A lower bound worked in full for HPCl⁺ with P–H at 2.9 Å, (4e, 4o)

The model geometry is Cs, with these bond lengths in Å: P–Cl 1.95; P–H 1.44. Angle: H–P–Cl 97°. From there P–H is set to 2.9 Å, the pieces moving rigidly. H is the Coulomb Hamiltonian of 4 electrons in the 4 natural orbitals of a ¹A′ CASSCF/def2-SVP solution, with 14 inner orbitals (12 a′, 2 a″) kept full.

Orbitals (Cs labels; main atomic weights):
1 (a″): π(P–Cl); Cl 3p 82%, P 3p 17%
2 (a′): σ(P–H); P 3p 52%, H 1s 45%
3 (a′): σ*(P–H); H 1s 54%, P 3p 41%
4 (a″): π*(P–Cl); P 3p 70%, Cl 3p 16%, non-valence 14%

With E_pq = Σ_σ a†_pσ a_qσ, and leaving out the constant energy of the nuclei and inner orbitals, H = Σ h_pq E_pq + ½ Σ (pq|rs)(E_pq E_rs − δ_qr E_ps). The integrals below, rounded to whole millihartrees (mEh), define this finite model, whose lower bounds say nothing about the continuum. Those not related to them by permutation symmetry are zero.
h₁₁ = −1653, h₂₂ = −1314, h₃₃ = −1235, h₄₄ = −1321, h₁₄ = 38, h₂₃ = −118
(11|11) = 462, (22|22) = 350, (33|33) = 378, (44|44) = 398, (11|22) = 216, (11|33) = 211, (11|44) = 376, (22|33) = 359, (22|44) = 256, (33|44) = 252
(12|12) = 3, (13|13) = 3, (14|14) = 94, (23|23) = 168, (24|24) = 9, (34|34) = 9
(11|14) = −84, (11|23) = 64, (12|13) = 3, (12|24) = 3, (12|34) = 3, (13|24) = 3, (13|34) = 3, (14|22) = 30, (14|23) = 18, (14|33) = 31, (14|44) = −6, (22|23) = −41, (23|33) = −61, (23|44) = 90, (24|34) = 8

Enclose its lowest singlet energy E by a trial state and a certificate short enough to check.

Energy bounds are rounded outwards (lower ones down, upper ones up), and floors on eigenvalues and the certificate's constant are rounded down. Gaps come from the printed energies.

The determinant Φ with occupations |2200⟩ has E₀ = 2h₁₁ + 2h₂₂ + (11|11) + (22|22) + 4(11|22) − 2(12|12) = −4264. These orthogonal functions have its spin:
E₃₂²Φ/2, with coupling to Φ (23|23) = 168, lies −2h₂₂ + 2h₃₃ − (22|22) + (33|33) − 4(11|22) + 4(11|33) + 2(12|12) − 2(13|13) = 166 above it
E₄₁²Φ/2, with coupling to Φ (14|14) = 94, lies −2h₁₁ + 2h₄₄ − (11|11) + (44|44) − 4(11|22) + 4(22|44) + 2(12|12) − 2(24|24) = 748 above it
E₃₁²E₄₂²Φ/4, with coupling to Φ 0
On Φ and these, H − E₀ has the lower triangle [0; 168, 166; 94, 0, 748; 0, 94, 168, 918]. The coefficients 1, −0.62, −0.12, 0.08 give E ≤ −4264 − 162.9736/1.4052 ≤ −4379.97. Full CI, which is numerically exact, gives E ≤ −4380.370, so the correlation energy E₀ − E is 116.370 mEh.

On 4 electrons, H is a sum over pairs of K = (h + h′)/3 + v, where h and h′ act on the pair's two electrons and v is their repulsion. A singlet has on average 3 singlet and 3 triplet pairs. Each costs at least K's lowest eigenvalue for its spin (the D condition). The normalized pair 11 has 2×(−1653)/3 + 462 = −640.0, and 12 has (−1653 − 1314)/3 + 216 ± 3. Here are K's blocks, as rounded lower triangles, each with a floor on its eigenvalues that was proved by exact elimination.
Singlet 11, 14, 22, 23, 33, 44: [−640.0; −100.9, −521.3; 3.0, 4.2, −526.0; 4.2, 6.0, −113.6, −322.7; 3.0, 4.2, 168.0, −141.9, −445.3; 94.0, 9.4, 9.0, 11.3, 9.0, −482.7] ≥ −728.8
Singlet 12, 13, 24, 34: [−770.0; 27.7, −748.7; 45.7, 21.0, −613.3; 21.0, 46.7, 58.7, −591.0] ≥ −794.6
Triplet 12, 13, 24, 34: [−776.0; 21.7, −754.7; −39.7, −15.0, −631.3; −15.0, −40.7, 42.7, −609.0] ≥ −795.1
Triplet 14: at least −709.4
Triplet 23: at least −658.7
So E ≥ −3×794.6 − 3×795.1 = −4769.1, a gap of 334% of the correlation energy.

Holes give the Q condition. The full shell has the Fock elements F₁₁ = −1653 + 462 + 2×216 − 3 + 2×211 − 3 + 2×376 − 94 = 315, F₂₂ = −1314 + 350 + 2×216 − 3 + 2×359 − 168 + 2×256 − 9 = 518, F₃₃ = −1235 + 378 + 2×211 − 3 + 2×359 − 168 + 2×252 − 9 = 607, F₄₄ = −1321 + 398 + 2×376 − 94 + 2×256 − 9 + 2×252 − 9 = 733, F₁₄ = 64 and F₂₃ = 77, and the energy tr(h + F) = −3350. Its 4 holes have −F for h and the same repulsion, and form 3 singlet and 3 triplet pairs.
Singlet 11, 14, 22, 23, 33, 44: [252.0; −149.0, 120.7; 3.0, 4.2, 4.7; 4.2, 6.0, −94.3, 152.0; 3.0, 4.2, 168.0, −122.6, −26.7; 94.0, −38.7, 9.0, 11.3, 9.0, −90.7] ≥ −182.6
Singlet 12, 13, 24, 34: [−58.7; 41.3, −93.3; 11.7, 21.0, −152.0; 21.0, 12.7, 72.3, −185.7] ≥ −243.8
Triplet 12, 13, 24, 34: [−64.7; 35.3, −99.3; −5.7, −15.0, −170.0; −15.0, −6.7, 56.3, −203.7] ≥ −246.3
Triplet 14: at least −67.4
Triplet 23: −184.0
So E ≥ −3350 − 3×243.8 − 3×246.3 = −4820.3, a gap of 378%.

Subtracting squares first does better. Let γ_pq = ⟨E_pq⟩ and Γ_pq,rs = Σ_στ ⟨a†_pσ a†_qτ a_sτ a_rσ⟩ = Γ_qp,sr = Γ_rs,pq in a real state, so that ⟨H⟩ = Σ h_pq γ_pq + ½ Σ (pr|qs) Γ_pq,rs. ‖B‖² is ⟨B†B⟩ summed over any spin components, P†_pq = a†_p↑a†_q↓ + a†_q↑a†_p↓ (one term if p = q), and T†_pq creates a normalized triplet pair.
s₁ = ‖P†₁₁ − 0.45P†₁₄ + 0.12P†₄₄‖² = 1.4194 − 1.2025γ₁₁ − 0.2169γ₄₄ + 1.008γ₁₄ + 0.5Γ₁₁,₁₁ + 0.2025Γ₁₄,₁₄ + 0.2025Γ₁₄,₄₁ + 0.0072Γ₄₄,₄₄ − 0.9Γ₁₁,₁₄ + 0.12Γ₁₁,₄₄ − 0.108Γ₁₄,₄₄
s₂ = ‖P†₂₂ − 0.69P†₂₃ + 0.58P†₃₃‖² = 2.2886 − 1.4761γ₂₂ − 0.8125γ₃₃ + 2.1804γ₂₃ + 0.5Γ₂₂,₂₂ + 0.4761Γ₂₃,₂₃ + 0.4761Γ₂₃,₃₂ + 0.1682Γ₃₃,₃₃ − 1.38Γ₂₂,₂₃ + 0.58Γ₂₂,₃₃ − 0.8004Γ₂₃,₃₃
s₃ = ‖T†₁₄‖² = 3 − 1.5γ₁₁ − 1.5γ₄₄ + 0.5Γ₁₄,₁₄ − 0.5Γ₁₄,₄₁
s₄ = ‖E₁₄ + 0.15E₂₃ + 0.14E₃₂ + 0.14E₄₁‖² = 0.0196γ₁₁ + 0.0196γ₂₂ + 0.0225γ₃₃ + γ₄₄ + 1.0196Γ₁₄,₄₁ + 0.0421Γ₂₃,₃₂ + 0.28Γ₁₁,₄₄ + 0.322Γ₁₂,₄₃ + 0.3392Γ₁₃,₄₂ + 0.042Γ₂₂,₃₃
s₅ = ‖E₂₃ + 0.59E₃₂ − 0.23E₁₄ − 0.01E₄₁‖² = 0.0001γ₁₁ + 0.3481γ₂₂ + γ₃₃ + 0.0529γ₄₄ + 0.053Γ₁₄,₄₁ + 1.3481Γ₂₃,₃₂ + 0.0046Γ₁₁,₄₄ − 0.2914Γ₁₂,₄₃ − 0.4718Γ₁₃,₄₂ + 1.18Γ₂₂,₃₃
s₆ = ‖E₁₂ + 0.96E₁₃‖² = γ₂₂ + 0.9216γ₃₃ + 1.92γ₂₃ + Γ₁₂,₂₁ + 0.9216Γ₁₃,₃₁ + 1.92Γ₁₂,₃₁
s₇ = ‖P†₂₃ + 0.5P†₂₂ + 0.33P†₃₃‖² = 2.3589 − 1.25γ₂₂ − 1.1089γ₃₃ − 1.66γ₂₃ + 0.125Γ₂₂,₂₂ + Γ₂₃,₂₃ + Γ₂₃,₃₂ + 0.05445Γ₃₃,₃₃ + Γ₂₂,₂₃ + 0.165Γ₂₂,₃₃ + 0.66Γ₂₃,₃₃

In ⟨H⟩ − 246s₁ − 69s₂ − 104.8s₃ − 127s₄ − 26s₅ − 2.8s₆ − 6s₇, these coefficients change:
constant: −1.4194×246 − 2.2886×69 − 3×104.8 − 2.3589×6 ≥ −835.64
γ₁₁: −1653 + 1.2025×246 + 1.5×104.8 − 0.0196×127 − 0.0001×26 ≈ −1202.48
γ₂₂: −1314 + 1.4761×69 − 0.0196×127 − 0.3481×26 − 2.8 + 1.25×6 ≈ −1218.99
γ₃₃: −1235 + 0.8125×69 − 0.0225×127 − 26 − 0.9216×2.8 + 1.1089×6 ≈ −1203.72
γ₄₄: −1321 + 0.2169×246 + 1.5×104.8 − 127 − 0.0529×26 ≈ −1238.82
γ₁₄: 76 − 1.008×246 ≈ −171.97
γ₂₃: −236 − 2.1804×69 − 1.92×2.8 + 1.66×6 ≈ −381.86
Γ₁₁,₁₁: 231 − 0.5×246 = 108
Γ₁₂,₂₁: 3 − 2.8 = 0.2
Γ₁₃,₃₁: 3 − 0.9216×2.8 ≈ 0.42
Γ₁₄,₁₄: 376 − 0.2025×246 − 0.5×104.8 ≈ 273.79
Γ₁₄,₄₁: 94 − 0.2025×246 + 0.5×104.8 − 1.0196×127 − 0.053×26 ≈ −34.28
Γ₂₂,₂₂: 175 − 0.5×69 − 0.125×6 = 139.75
Γ₂₃,₂₃: 359 − 0.4761×69 − 6 ≈ 320.15
Γ₂₃,₃₂: 168 − 0.4761×69 − 0.0421×127 − 1.3481×26 − 6 ≈ 88.75
Γ₃₃,₃₃: 189 − 0.1682×69 − 0.05445×6 ≈ 177.07
Γ₄₄,₄₄: 199 − 0.0072×246 ≈ 197.23
Γ₁₁,₁₄: −168 + 0.9×246 = 53.4
Γ₁₁,₄₄: 94 − 0.12×246 − 0.28×127 − 0.0046×26 ≈ 28.8
Γ₁₂,₃₁: 6 − 1.92×2.8 ≈ 0.62
Γ₁₂,₄₃: 36 − 0.322×127 + 0.2914×26 ≈ 2.68
Γ₁₃,₄₂: 36 − 0.3392×127 + 0.4718×26 ≈ 5.19
Γ₁₄,₄₄: −12 + 0.108×246 ≈ 14.57
Γ₂₂,₂₃: −82 + 1.38×69 − 6 = 7.22
Γ₂₂,₃₃: 168 − 0.58×69 − 0.042×127 − 1.18×26 − 0.165×6 ≈ 90.98
Γ₂₃,₃₃: −122 + 0.8004×69 − 0.66×6 ≈ −70.73
Sharing each, unrounded, among its equal moments gives new integrals, and a new K.
Singlet 11, 14, 22, 23, 33, 44: [−585.65; −2.77, −574.26; 3.00, 4.24, −533.16; 4.24, 6.00, −84.90, −398.67; 3.00, 4.24, 90.98, −140.02, −448.35; 28.80, −30.23, 9.00, 11.31, 9.00, −431.42] ≥ −591.50
Singlet 12, 13, 24, 34: [−590.96; 0.67, −590.65; 4.34, 5.59, −554.27; 4.34, 5.34, 34.36, −553.18] ≥ −591.50
Triplet 12, 13, 24, 34: [−591.36; 0.04, −591.49; 1.66, 0.41, −572.27; 1.66, 0.66, 18.36, −571.18] ≥ −591.53
Triplet 14: at least −505.70
Triplet 23: at least −576.18
So E ≥ −835.64 − 3×591.50 − 3×591.53 = −4384.73, a gap of 3.7%, and with the short trial state −4384.73 ≤ E ≤ −4379.97.

What each square buys, with the weights optimized afresh each time:
square | E ≥ with those up to it | E ≥ with all but it
s₁ | −4531.8 | −4651
s₂ | −4508.0 | −4485.5
s₃ | −4415.7 | −4501.7
s₄ | −4401.1 | −4411.0
s₅ | −4392.2 | −4394.1
s₆ | −4386.5 | −4390.1
s₇ | −4384.6 | −4386.5

A semidefinite program over all squares of aa, a†a† and a†a (DQG) certifies −4381.124 (a gap of 0.65%, in 0.06 s). Adding T1 and T2′, the sums of two squares of cubic operators whose three-electron terms cancel, gives −4380.377 (a gap of 0.0060%, in 0.1 s).